Where Temple's bound loses for ¹A₁g, ³E₁u and ¹E₁u in H₇⁵⁺ (centred hexagon, R = 1.25 bohr)

Two electrons move in the continuum around fixed nuclei: H(2), H(3), H(4), H(5), H(6) and H(7) go round a regular hexagon, at a distance R from H(1) at its centre, where R = 1.25. In atomic units Ĥ = h₁ + h₂ + 1/r₁₂, with h = −∇²/2 − 1/r_H(1) − 1/r_H(2) − 1/r_H(3) − 1/r_H(4) − 1/r_H(5) − 1/r_H(6) − 1/r_H(7). Energies omit the nuclear repulsion, 12·1/1.25 + 6·1/2.165 + 3·1/2.5 ≈ 13.571. The point group is D6h, with H(1) at (0, 0, 0) and H(2) at (1.25, 0, 0) and the others placed by symmetry. In each of the sectors ¹A₁g (totally symmetric), ³E₁u (transforming like x) and ¹E₁u, the levels are E₀ ≤ E₁ ≤ …, with each multiplet counted once. How is a trial function's residual spread over kinetic energy, and what does weighting it gain?

Bounds are rounded outwards (lower ones and ρ down, upper ones up), and gaps and percentages come from the printed numbers. Gaps, w and w·m are rounded up, and shares of ‖r‖² down.

Certified lower bounds on the levels of h include −5.064 (1a₁g), −3.901 (1e₁u), −2.832 (2a₁g) and −1.961 (2e₁u). Their sums bound the levels of Ĥ, as the repulsion is positive. Bazley's projection, 1/r₁₂ ≥ (Q r₁₂ Q)⁻¹ with Q spanned by the pairs of 38 orbitals, restores part of it:

sector | some low configurations without repulsion | Bazley's E₀ ≥ | Bazley's E₁ ≥
¹A₁g | (1a₁g)² −10.128, 1a₁g 2a₁g −7.896, (1e₁u)² −7.802 | −9.283 | −7.246
³E₁u | 1a₁g 1e₁u −8.965, 1a₁g 2e₁u −7.025, 1e₁u 2a₁g −6.733 | −8.388 | −6.622
¹E₁u | 1a₁g 1e₁u −8.965, 1a₁g 2e₁u −7.025, 1e₁u 2a₁g −6.733 | −8.148 | −6.600

For a normalized ψ of K symmetrized correlated Gaussians, λ = ⟨Ĥ⟩ is an upper bound and r = (Ĥ − λ)ψ is the residual. If λ < ρ ≤ E₁, then (Ĥ − E₀)(Ĥ − ρ) ≥ 0, which gives Temple's E₀ ≥ λ − ‖r‖²/(ρ − λ). Even with half its kinetic energy, h is certified to stay above −6. So with T the electrons' kinetic energy and any s > 0, Ĥ + c ≥ (T + s)/2 for c = 12 + s/2. Dividing the product by Ĥ + c discounts the residual's short wavelengths, and gives the weighted bound E₀ ≥ λ − μ(ρ + c)/(ρ − λ) for a certified μ ≥ 2⟨r|(T + s)⁻¹|r⟩. Both norms are rounded up far enough to cover the rounding of λ.

Both norms come from m(t) = ⟨r|exp(−tT)|r⟩, in which kinetic energies above about 1/t are damped: ‖r‖² = m(0), and μ must be at least 2∫exp(−st)m(t)dt over t > 0. That integrand is convex, so trapezoids overestimate it, and any μ ≥ Σ w·m will do. The weight w is exp(−st) times the lengths of the intervals beside t, with 2/s for the unbounded one. Each sector's first table has m for several bases, and that sum for the largest, all rounded up. Its second compares some smaller bases' gaps with their error, estimated by the height δ of their λ above the best one.

¹A₁g has ρ = −7.246, s = 2 and c = 13:

t | m, K = 8 | m, K = 32 | m, K = 128 | w | w·m
0 | 0.764 | 0.162 | 0.0315 | 5.00×10⁻⁶ | 1.58×10⁻⁷
5×10⁻⁶ | not computed | not computed | 0.00505 | 2.00×10⁻⁵ | 1.01×10⁻⁷
2×10⁻⁵ | not computed | not computed | 0.00163 | 9.50×10⁻⁵ | 1.55×10⁻⁷
0.0001 | not computed | 0.0362 | 0.000600 | 0.000480 | 2.88×10⁻⁷
0.0005 | 0.400 | 0.0128 | 0.000195 | 0.00190 | 3.71×10⁻⁷
0.002 | 0.205 | 0.00588 | 6.69×10⁻⁵ | 0.00947 | 6.34×10⁻⁷
0.01 | 0.0562 | 0.00174 | 1.99×10⁻⁵ | 0.0471 | 9.38×10⁻⁷
0.05 | 0.0126 | 0.000357 | 3.58×10⁻⁶ | 0.172 | 6.16×10⁻⁷
0.2 | 0.00191 | 3.63×10⁻⁵ | 3.35×10⁻⁷ | 0.637 | 2.14×10⁻⁷
1 | 8.36×10⁻⁵ | 1.49×10⁻⁶ | 1.07×10⁻⁸ | 0.244 | 2.62×10⁻⁹

The sum is at most 3.48×10⁻⁶. With μ = 3.48×10⁻⁶ and λ = −9.24881671 the gap is 3.48×10⁻⁶·5.754/2.00281671 ≤ 0.00001000, against Temple's 0.0315/2.00281671 ≤ 0.0158. So E₀ ∈ [−9.24882671, −9.24881671].

K | λ | δ | ‖r‖² | μ | Temple gap/δ | weighted gap/δ
2 | −9.181 | 0.0678 | 1.97 | 0.149 | 15 | 6.5
4 | −9.230 | 0.0188 | 1.35 | 0.0447 | 36 | 6.9
8 | −9.2451 | 0.00372 | 0.764 | 0.00916 | 103 | 7.1
16 | −9.24798 | 0.000837 | 0.398 | 0.00217 | 238 | 7.5
32 | −9.248714 | 0.000103 | 0.162 | 0.000281 | 785 | 7.8

³E₁u has ρ = −6.622, s = 2 and c = 13:

t | m, K = 8 | m, K = 32 | m, K = 128 | w | w·m
0 | 0.696 | 0.175 | 0.0357 | 2.00×10⁻⁵ | 7.14×10⁻⁷
2×10⁻⁵ | not computed | not computed | 0.00404 | 0.000100 | 4.04×10⁻⁷
0.0001 | not computed | not computed | 0.00144 | 0.000480 | 6.92×10⁻⁷
0.0005 | not computed | 0.0242 | 0.000498 | 0.00190 | 9.47×10⁻⁷
0.002 | 0.208 | 0.0117 | 0.000182 | 0.00947 | 1.73×10⁻⁶
0.01 | 0.0833 | 0.00380 | 5.75×10⁻⁵ | 0.0471 | 2.71×10⁻⁶
0.05 | 0.0273 | 0.000745 | 1.22×10⁻⁵ | 0.172 | 2.10×10⁻⁶
0.2 | 0.00481 | 9.53×10⁻⁵ | 1.20×10⁻⁶ | 0.637 | 7.65×10⁻⁷
1 | 0.000145 | 4.02×10⁻⁶ | 3.08×10⁻⁸ | 0.244 | 7.52×10⁻⁹

The sum is at most 1.01×10⁻⁵. With μ = 1.01×10⁻⁵ and λ = −8.3790242 the gap is 1.01×10⁻⁵·6.378/1.7570242 ≤ 0.0000367, against Temple's 0.0357/1.7570242 ≤ 0.0204. So E₀ ∈ [−8.3790609, −8.3790242].

K | λ | δ | ‖r‖² | μ | Temple gap/δ | weighted gap/δ
2 | −8.309 | 0.0700 | 1.79 | 0.137 | 15 | 7.4
4 | −8.356 | 0.0230 | 1.35 | 0.0497 | 34 | 7.9
8 | −8.3721 | 0.00692 | 0.696 | 0.0152 | 57 | 8.0
16 | −8.3776 | 0.00142 | 0.461 | 0.00339 | 185 | 8.7
32 | −8.37880 | 0.000224 | 0.175 | 0.000615 | 445 | 10

¹E₁u has ρ = −6.6, s = 2 and c = 13:

t | m, K = 8 | m, K = 32 | m, K = 128 | w | w·m
0 | 1.06 | 0.264 | 0.0479 | 2.00×10⁻⁵ | 9.58×10⁻⁷
2×10⁻⁵ | not computed | not computed | 0.00674 | 0.000100 | 6.74×10⁻⁷
0.0001 | not computed | not computed | 0.00235 | 0.000480 | 1.13×10⁻⁶
0.0005 | not computed | 0.0428 | 0.000764 | 0.00190 | 1.46×10⁻⁶
0.002 | 0.440 | 0.0174 | 0.000312 | 0.00947 | 2.96×10⁻⁶
0.01 | 0.142 | 0.00569 | 9.82×10⁻⁵ | 0.0471 | 4.63×10⁻⁶
0.05 | 0.0317 | 0.00127 | 1.85×10⁻⁵ | 0.172 | 3.19×10⁻⁶
0.2 | 0.00609 | 0.000155 | 2.06×10⁻⁶ | 0.637 | 1.32×10⁻⁶
1 | 0.000210 | 7.21×10⁻⁶ | 8.82×10⁻⁸ | 0.244 | 2.16×10⁻⁸

The sum is at most 1.64×10⁻⁵. With μ = 1.64×10⁻⁵ and λ = −8.1081843 the gap is 1.64×10⁻⁵·6.4/1.5081843 ≤ 0.0000696, against Temple's 0.0479/1.5081843 ≤ 0.0318. So E₀ ∈ [−8.1082539, −8.1081843].

K | λ | δ | ‖r‖² | μ | Temple gap/δ | weighted gap/δ
2 | −8.017 | 0.0912 | 2.02 | 0.176 | 16 | 8.7
4 | −8.077 | 0.0312 | 1.55 | 0.0671 | 34 | 9.3
8 | −8.0984 | 0.00978 | 1.06 | 0.0225 | 72 | 9.8
16 | −8.1060 | 0.00218 | 0.508 | 0.00485 | 155 | 9.5
32 | −8.10782 | 0.000364 | 0.264 | 0.000968 | 481 | 11

At most 2.72 m(t) of ‖r‖² can lie at kinetic energies T < 1/t, so the rest lies higher. That share is shown for the largest basis, using a lower bound on its ‖r‖². The table also gives the factors by which the error and the two norms fall as K grows, and the enclosure's width relative to the ionization energy (the ion's ground energy, from a separate trial function, less this level's upper bound: −5.063 + 9.248 = 4.185 for ¹A₁g, −5.063 + 8.379 = 3.316 for ³E₁u, −5.063 + 8.108 = 3.045 for ¹E₁u).

sector | share of ‖r‖² | K | δ falls by | μ by | ‖r‖² by | width | seconds for the largest basis
¹A₁g | 1 − 2.72·0.00163/0.0313 ≥ 85% at T > 50000 | 8 → 32 | 36 | 33 | 4.7 | 0.00024% | 130
³E₁u | 1 − 2.72·0.00144/0.0355 ≥ 88% at T > 10000 | 8 → 32 | 31 | 25 | 4.0 | 0.0011% | 110
¹E₁u | 1 − 2.72·0.00235/0.0477 ≥ 86% at T > 10000 | 8 → 32 | 27 | 23 | 4.0 | 0.0023% | 110